Bazley's bounds for two particles on a sphere around a magnetic monopole, with inverse-quartic repulsion

Two charged particles on a sphere that is pierced evenly by one flux quantum have H = ½(π₁² + π₂²) + V, with V = 10/r⁴ along the chord r, for unit radius. The π are kinetic momenta, every Landau level is kept, and there is no Zeeman term. E is the lowest level with total angular momentum 0, whose states are spatially antisymmetric.

Bounds are rounded outwards (lower ones down, upper ones up). Gaps come from the printed numbers.

Write the state as f(r) times the free state in the lowest Landau level. On f, H = 1/2 + K + V, and means ⟨…⟩ have the weight r³ on [0, 2]. Here Krᵏ = ¼k(k + 4) rᵏ − k(k + 2) rᵏ⁻², so Kr² = −8 + 3r². ⟨Krᵏ⟩ = 0 gives ⟨r²⟩ = 8/3, ⟨r⁴⟩ = 8, ⟨r⁶⟩ = 128/5 and ⟨r⁸⟩ = 256/3.

K has eigenfunctions f₀ = 1 and f₁ = 1 − (3/8)r², at 0 and 3, and ⟨f₁²⟩ = ⟨1 − (3/4)r² + (9/64)r⁴⟩ = 1 − 2 + 9/8 = 1/8. If P projects on the first n, Schwarz's inequality gives Bazley's V ≥ P(PV⁻¹P)⁻¹P. K plus this smaller operator is an n × n matrix with all other levels untouched, so its levels are lower bounds. V⁻¹ = r⁴/10 needs
⟨f₀|r⁴|f₀⟩ = ⟨r⁴⟩ = 8
⟨f₀|r⁴|f₁⟩ = ⟨r⁴ − (3/8)r⁶⟩ = 8 − 48/5 = −8/5
⟨f₁|r⁴|f₁⟩ = ⟨r⁴ − (3/4)r⁶ + (9/64)r⁸⟩ = 8 − 96/5 + 12 = 4/5.
Normalized, V⁻¹ ≈ [[0.8000, −0.4525], [−0.4525, 0.6400]], which is inverted before rounding.
n = 1 gives the level 10/8 ≈ 1.250 < 3, so E − 1/2 ≥ 1.250.
For n = 2, inverting and adding K gives [[2.083, 1.473], [1.473, 5.604]], with lowest eigenvalue 3.8435 − √(1.7605² + 1.473²) ≈ 1.548 < 8, so E − 1/2 ≥ 1.548.

Against the weight's r³, ⟨r⁻⁴⟩ diverges, so first-order theory gives no upper bound. Here are the bounds on E − 1/2, with gaps relative to V's shift of this level, about 1.56.
n | lower | below the final upper bound
1 | 1.250 | 20%
2 | 1.5482 | 0.58%
4 | 1.5557 | 0.098%
8 | 1.557203 | 0.0012%
16 | 1.55722115 | 7.3×10⁻⁶%
32 | 1.5572212630 | 7.7×10⁻⁸%
Inner projections and Rayleigh–Ritz on 16 powers of r, odd ones included and the trial ones starting at r (0.12 s), give 1.5572212615 ≤ E − 1/2 ≤ 1.5572212642. Altogether 2.0572212630 ≤ E ≤ 2.0572212642.